Is there a gap in a qutrit chain with the move 02 ↔ 11?

Each site of an infinite chain has the states |0⟩, |1⟩, |2⟩, and H = Σhᵢ, where hᵢ acts on 2 consecutive sites as P₁ + P₂, with orthogonal projectors on
P₁: |02⟩ − |11⟩
P₂: the span of |20⟩, |21⟩, |22⟩
Bound Δ, the infimum of the positive spectrum over all finite defects and domain walls between zero-energy states.

All bounds are rounded outwards (lower ones down, upper ones up). The percentage width comes from the printed bounds, as does the percentage after “at least”, which is rounded down.

The moves conserve the count N(1) + 2N(2). Up to period 3, the repeating patterns on which no term acts are 0, 01 and 001.

Upper bounds. H maps a finite defect in such patterns only to other shapes and positions of it, and any positive level among these is at least Δ. A search of thousands of defects for low levels gave these examples:
- …000 22 000… and …000 112 000… form a closed class, which stays in place. On it 2H = [[5,−1], [−1,3]]. Here the lowest level is (4 − √2)/2 ≤ 1.293.
- …000 12 000… cannot move. On it H = 1.
- …000 2 000… and …000 11 000… form a closed class, which stays in place. On it 2H = [[3,−1], [−1,1]]. Here the lowest level is (2 − √2)/2 ≤ 0.292894.

On 3 sites, h₁+h₂ splits the strings on which it acts into connected classes:
002 011: [[1,−1], [−1,1]]/2, eigenvalues 0, 1
020 110 (and 1 more with this spectrum): [[3,−1], [−1,1]]/2, characteristic polynomial 2x² − 4x + 1, eigenvalues (2 − √2)/2, (2 + √2)/2
021 102 111: [[3,0,−1], [0,1,−1], [−1,−1,2]]/2, characteristic polynomial (x − 1)(4x² − 8x + 1), eigenvalues (2 − √3)/2, 1, (2 + √3)/2
120 (and 6 more with this spectrum): 1
202 211: [[3,−1], [−1,3]]/2, eigenvalues 1, 2
220 (and 2 more with this spectrum): 2

A short certificate, checked exactly, is M = 0.95{h₁,h₂} + 0.05{h₂,h₃} + {h₁,h₃} + ΣᵢΣ_P aᵢ(P) Pᵢ ≥ 0, where h = ΣP:
projector | a₁, a₂, a₃ | 1 − Σa
P₁ | 0.68, 0.05, 0.03 | 0.24
P₂ | 0.01, 0.7, 0.05 | 0.24
The anticommutators have total weight 1 at each distance up to 2, as in H², and farther terms commute and have products ≥ 0. So the translates of M add up to at most H² − 0.24H, and Δ ≥ 0.24.

Lower bounds. Let εₘ be the least nonzero level of m consecutive terms with open ends. Terms more than 1 apart commute, so their products are ≥ 0, and ‖h‖ ≤ 1. Squaring the block and adding its translates, as Knabe did, then gives Δ ≥ (mεₘ − 1)/(m − 1), which no length below makes positive. Gosset and Mozgunov's weights j(m + 1 − j) on the terms give (28/27)(ε₆ − 3/28) at m = 6. More flexibly, a semidefinite program makes Σᵢⱼhᵢhⱼ/(m − |i − j|) − γΣhᵢ/m + Y⊗1 − 1⊗Y ≥ 0 on the block, where Y acts on the excited states of m − 1 terms, within each class of strings that they connect. Over all translates Y cancels and only distant products are missing, so H² ≥ γH and Δ ≥ γ.
m | largest matrix | εₘ ≥ | in the class of | Gosset–Mozgunov | unknowns in Y | γ | seconds
2 | 3 | 0.1339 | 021 | none | 4 | fails (≈ −0.37) | 0.02
3 | 5 | 0.1339 | 0021 | none | 26 | 0.292893 | 0.1
4 | 8 | 0.1339 | 00021 | none | – | not run | 0.04
5 | 13 | 0.1339 | 000021 | none | – | not run | 0.1
6 | 21 | 0.1339 | 0000021 | 0.0277 | – | not run | 0.3

What mattered at m = 3. Each version of that inequality is limited by a worst block state (uncertified), whose products at distance 0, 1, … add up to about the best γ, in units of its energy. With Y = 0 it has ≈0, 50, 50% of its energy on successive terms, whereas Y forces equal shares.
version | % of its energy in the leading parts of h | products by distance | γ
Y = 0 | P₁: 67, P₂: 33 | 1.000, −1.299, ≈0 | none
no products beyond distance 1 | P₁: 50, P₂: 50 | 1.000, −0.707 | 0.292893
full | P₁: 50, P₂: 50 | 1.000, −0.707, ≈0 | 0.292893

So 0.292893 ≤ Δ ≤ 0.292894, a width of under 0.001% of the upper bound. The level ε₆ ≤ 0.1340, with ≈0, ≈0, ≈0, ≈0, 50, 50% of its energy on successive terms (averaged over its degenerate states), lies at least 54% below Δ: the ends put it inside the bulk gap.